The hyperfine ground state of a vacancy with 12 nuclei

A spin 1, S₁, has H = Σ A S₁·I (model values, MHz) with 6 × ¹¹B (I = 3/2, A = 24), 3 × ¹¹B (I = 3/2, A = 10) and 3 × ¹⁴N (I = 1, A = 5). Bound the lowest energy E₀.

Bounds are rounded outwards (lower ones down, upper ones up), term by term in the sums for δ. Errors come from the printed bounds.

E₀ is at least the sum of the minima of H's parts, and for spins a ≤ b a dot product lies between −a(b+1) and ab. Nucleus by nucleus, E₀ ≥ −6×24×1×(3/2 + 1) − 3×10×1×(3/2 + 1) − 3×5×1×(1 + 1) = −465.

Call the groups' total spins S₂ to S₄. A star of bonds has no sign problem, so by Perron–Frobenius the ground state has each at its largest size, K = 6×3/2 = 9 for S₂, 3×3/2 = 9/2 for S₃ and 3×1 = 3 for S₄. Lieb–Mattis gives its total spin, S = |9 + 9/2 + 3 − 1| = 31/2. The collinear state gives E₀ ≤ −1×(24×9 + 10×9/2 + 5×3) = −276, and group by group E₀ ≥ −24×1×(9 + 1) − 10×1×(9/2 + 1) − 5×1×(3 + 1) = −315.

Slice the couplings into nested layers, each with one coupling to a sum of spins S(…):
  14 S₁·S₂ ≥ −14×1×(9 + 1) = −140
  5 S₁·S(2,3) ≥ −5×1×(27/2 + 1) = −72.5
  5 S₁·S(2,3,4) ≥ −5×1×(33/2 + 1) = −87.5
So E₀ ≥ −300.

Split S₁ into 2 spins 1/2, and minimize each alone. For spin 1/2 and A > 0 the ground state has every group up and the central spin down, mixed with single flip-flops. Its energy is −ΣAK/2 − δ, where the secular equation reads δ = Σ A²K/(2ΣAK + 2δ − A). Here 2ΣAK = 552 and A²K = 24²×9 = 5184, 10²×9/2 = 450, 5²×3 = 75. The right side falls with δ, so upper and lower bounds alternate, starting from half the largest A:
  δ ≤ 12 gives δ ≥ 5184/552 + 450/566 + 75/571 ≥ 9.39 + 0.79 + 0.13 = 10.31
  δ ≥ 10.31 gives δ ≤ 5184/548.62 + 450/562.62 + 75/567.62 ≤ 9.45 + 0.8 + 0.14 = 10.39
So E₀ ≥ −2×(552/4 + 10.39) = −296.78.

From above, couple spins of sizes a and b to c (a ⊗ b → c), step by step. In a coupled state Sᵢ acts as gᵢS(X) (projection theorem), with g = 1 at first. Joining X to Y adds the energy G times the product S(X)·S(Y), where G = Σ A gᵢgⱼ over the bonds between them:
  Align S(2,3) to 27/2: g = 1/3 for spin 9/2 and 2/3 for spin 9.
  S₁ with S(2,3), 1 ⊗ 27/2 → 25/2: product (168.75 − 2 − 195.75)/2 = −14.5, G = 24×(2/3) + 10×(1/3) = 58/3, energy −841/3; g scales by (2 − 14.5)/168.75 = −2/27 and 29/27.
  S(1,2,3) with S₄, 25/2 ⊗ 3 → 31/2: product (255.75 − 168.75 − 12)/2 = 37.5, G = 5×(−2/27) = −10/27, energy −125/9.
So E₀ ≤ −841/3 − 125/9 = −2648/9, with S = 31/2.

Diagonalizing 10 states certifies −296.682 ≤ E₀ ≤ −296.681 MHz. Measured from the upper end, and relative to the 20.681 that it gains below the collinear state, the errors are 814% for nuclei, 89% for groups, 16% for layers, 0.48% for δ and 12% for the coupled state. At total Sᶻ = 31/2, ⟨Sᶻ⟩ ≈ −0.925 for S₁, 8.932 for S₂, 4.494 for S₃ and 2.999 for S₄.